A two-electron CdSe quantum dot in a magnetic field

Two electrons move in a continuous plane with ħω₀ = 2 meV of parabolic confinement and a perpendicular field of 7 T. CdSe is modelled by one band with m* = 0.13, dielectric constant 9.5 and |g*| = 0.7, taking 1 hartree = 27211.4 meV and μ_B = 0.057884 meV/T as exact. Is the ground state a singlet or a triplet?

Bounds on ε, on energies and on the fields at which levels change order are rounded outwards (lower ones down, upper ones up). Percentages come from the printed bounds.

In meV, ½ħω_c = 0.057884 × 7/0.13 = 3.11683, ħω = √(2² + 3.11683²) = 3.70333, and the effective hartree is 27211.4 × 0.13/9.5² = 39.1965. So the relative motion is p² + r²/4 + λ/r with λ = √(39.1965/3.70333) = 3.25332. If λ/r raises its lowest level of angular momentum m by ε, the energy is 3.70333(2 + m + ε) − 3.11683m, less 0.7 × 0.057884 × 7 = 0.28363 for the triplets of odd m. Only m ≥ 0 can win.

In the free state, Bazley gives ε ≥ min(λ/⟨r⟩, 2), and first order ε ≤ λ⟨r⟩/(2m + 1). The tangent 1/r ≥ 3/2a − r²/2a³ leaves an oscillator.
m | ⟨r⟩ | Bazley | a | tangent | first order
0 | √(π/2) | 2.000 | 2 | 2.4400 + 1(√0.1867 − 1), so 1.872 | 4.078
1 | (3/2)√(π/2) | 1.730 | 2.4 | 2.0333 + 2(√0.5293 − 1), so 1.488 | 2.039
2 | (15/8)√(π/2) | 1.384 | 2.7 | 1.8074 + 3(√0.6694 − 1), so 1.261 | 1.530
3 | (35/16)√(π/2) | 1.186 | 3 | 1.6267 + 4(√0.7590 − 1), so 1.111 | 1.275
4 | (315/128)√(π/2) | 1.054 | 3.3 | 1.4788 + 5(√0.8189 − 1), so 1.003 | 1.115

Now let f be that state times n powers of r. Rayleigh–Ritz gives upper bounds, and the inner projection λ/r ≥ λ|g⟩⟨g|r|g⟩⁻¹⟨g|, on the functions g = (free Hamiltonian − energy)f, gives lower ones.
m | at λ = 0 | simple bounds | n = 8
0 | 7.407 | [14.813, 22.509] | [16.50770, 16.50771]
1 | 7.710 | [14.116, 15.261] | [14.26153, 14.26154]
2 | 8.580 | [13.705, 14.246] | [13.85815, 13.85816]
3 | 8.883 | [13.274, 13.605] | [13.40135, 13.40136]
4 | 9.753 | [13.655, 13.882] | [13.75968, 13.75969]
The tangent at a = 3.6 puts m = 5 above 13.468 even with the Zeeman term, and rises by about 0.32 for each further m. So the ground state is the m = 3 triplet, with the m = 4 singlet 0.35832 to 0.35834 meV higher. The simple bounds already decide among the listed m.

The first five m have these energies at other fields, where a higher m may lie lower.
B (T) | ħω | λ | m = 0 | m = 1 | m = 2 | m = 3 | m = 4
0 | √(4 + 0²) = 2.000 | 4.427 | [10.118, 10.119] | [10.625, 10.626] | [11.793, 11.794] | [13.273, 13.274] | [14.914, 14.915]
1.75 | √(4 + 0.77921²) = 2.1464 | 4.273 | [10.697, 10.698] | [10.405, 10.406] | [10.968, 10.969] | [11.720, 11.721] | [12.785, 12.786]
3.5 | √(4 + 1.558²) = 2.535 | 3.932 | [12.203, 12.204] | [11.200, 11.201] | [11.336, 11.337] | [11.568, 11.569] | [12.275, 12.276]
10.5 | √(4 + 4.675²) = 5.085 | 2.776 | [21.315, 21.316] | [17.969, 17.970] | [17.234, 17.235] | [16.301, 16.302] | [16.524, 16.525]
14 | √(4 + 6.234²) = 6.547 | 2.447 | [26.176, 26.177] | [21.820, 21.821] | [20.851, 20.852] | [19.535, 19.536] | [19.711, 19.712]
21 | √(4 + 9.350²) = 9.562 | 2.025 | [35.727, 35.728] | [29.525, 29.526] | [28.243, 28.244] | [26.283, 26.284] | [26.480, 26.481]

These selected pairs of levels provably change order:
m | n | between (T) | width/upper end | time
0 and 1 | 2 | not resolved | – | –
0 and 1 | 3 | 1.066 and 1.102 | 3.3% | 0.24 s
0 and 1 | 4 | 1.08573 and 1.08574 | 0.00092% | 0.21 s
1 and 3 | 8 | 4.36671 and 4.36672 | 0.00023% | 0.24 s
1 and 2 | 8 | 4.20637 and 4.20638 | 0.00024% | 0.25 s